Two-mode Dicke model of 4 qubits

N = 4 qubits with Pauli matrices X, Y, Z couple to two untruncated modes through q = a + a†, q′ = b + b† and y = ΣXᵢ/√N. In units of a's quantum,
H = a†a + 4b†b + 2ΣZᵢ + 0.5qy + 0.2q′y.
Enclose the ground energy E over all spin sectors, and ⟨q²⟩.

Bounds and percentage ranges are rounded outwards (lower ends down, upper ends up), and product states' energies are rounded up. Gaps and percentage errors come from the printed numbers.

With |A|² = A†A, a†a = |a − a†|²/4 + q²/4 − 1/2, so the commuting coordinates x = (q, q′, y) have the potential xᵀKx/4, with K = [1, 0, 1; 0, 4, 0.4; 1, 0.4, 0]. The qubits' splitting is Δ = 4. If their total spin were an oscillator (Holstein–Primakoff), the squared frequencies would be the eigenvalues of diag(1, 4, 4)(K + diag(0, 0, 4)), so z³ − 33z² + 281.44z − 189.44 = 0 and z ≈ 0.735, 14.5, 17.7. The unrounded roots estimate E as (Σ√z − 9)/2 − 8 ≈ −8.05970. A product state with ⟨X⟩ = 0, and each mode in its best Gaussian state, gives E ≤ −8.00000. Ritz's method on 16605 permutation-symmetric states about it gives E ≤ −8.05903, a gain of C ≈ 0.0590.

From below, subtract |A|²/4 for one operator A on each mode and each qubit, as if the ground state were a Gaussian in x.
For a: A = (a − a†) + 0.912q − 0.008q′ + 0.206y. Its commutator leaves (0.912 − 1)/2 = −0.044.
For b: A = 2(b − b†) − 0.017q + 1.997q′ + 0.101y. Its commutator leaves (3.994 − 4)/2 = −0.003.
For a qubit: A = −icY + 2.01(X − y/√4) + (0.408q + 0.1q′ + 1.996y)/√4. Its own X has the weight 2.01 + (1.996 − 2.01)/4 = 2.0065, so c = 4/2.0065 ≈ 1.99352 makes the commutator supply 2Z. In the sum over the group, Σ(X − y/√N)² = N − y² and its cross terms cancel, so the group costs 4(c² + 2.01²)/4 ≤ 8.01423.
Let W's rows be the linear forms in x that end each A. What is left of K is
K + diag(0, 0, 2.01²) − WᵀW = [0.001503, 0.000445, −0.000523; 0.000445, 0.001927, 0.000351; −0.000523, 0.000351, 0.003447].
That is positive semidefinite, with the nonzero pivots 0.0015, 0.0018, 0.0031, so E ≥ −0.044 − 0.003 − 8.01423 = −8.06123.

With more digits, and with parts of W left out:
restriction | lower bound | gap/C | time
no x in the modes' A (adiabatic) | −10.501 | 41 | 10 ms
W diagonal | −8.825 | 13 | 20 ms
no q or q′ in the qubits' A | −8.274 | 3.6 | 20 ms
no y in the modes' A | −8.078 | 0.32 | 10 ms
no restriction | −8.05936 | 0.0056 | 20 ms
The oscillator estimate is too low by 0.57% to 1.2% of C.

Re-optimized squares give H + 0.01q² ≥ −8.04802 and H − 0.01q² ≥ −8.071. Subtracting E ≤ −8.05903 and dividing shows 1.101 ≤ ⟨q²⟩ ≤ 1.197 in the ground state, where a's vacuum has 1.

With one thing changed, and C taken afresh in each row:
change | product state's ⟨X⟩ | its energy | oscillator estimate | E | gap/C
mode–qubit couplings × 0.25 | 0 | −8.0000000 | −8.0034535 | [−8.0034532, −8.0034515] | 4.9e-4
× 0.5 | 0 | −8.000000 | −8.014012 | [−8.013996, −8.013979] | 0.0012
× 0.75 | 0 | −8.000000 | −8.032327 | [−8.032233, −8.032145] | 0.0027
× 1.5 | 0 | −8.0000 | −8.1543 | [−8.1513, −8.1484] | 0.020
× 2 | 0.275 | −8.006 | unstable | [−8.373, −8.335] | 0.12
each N × 4 | 0 | −32.000000 | −32.059701 | [−32.059616, −32.059530] | 0.0014
each N × 20 | 0 | −160.000000 | −160.059701 | [−160.059686, −160.059666] | 3.4e-4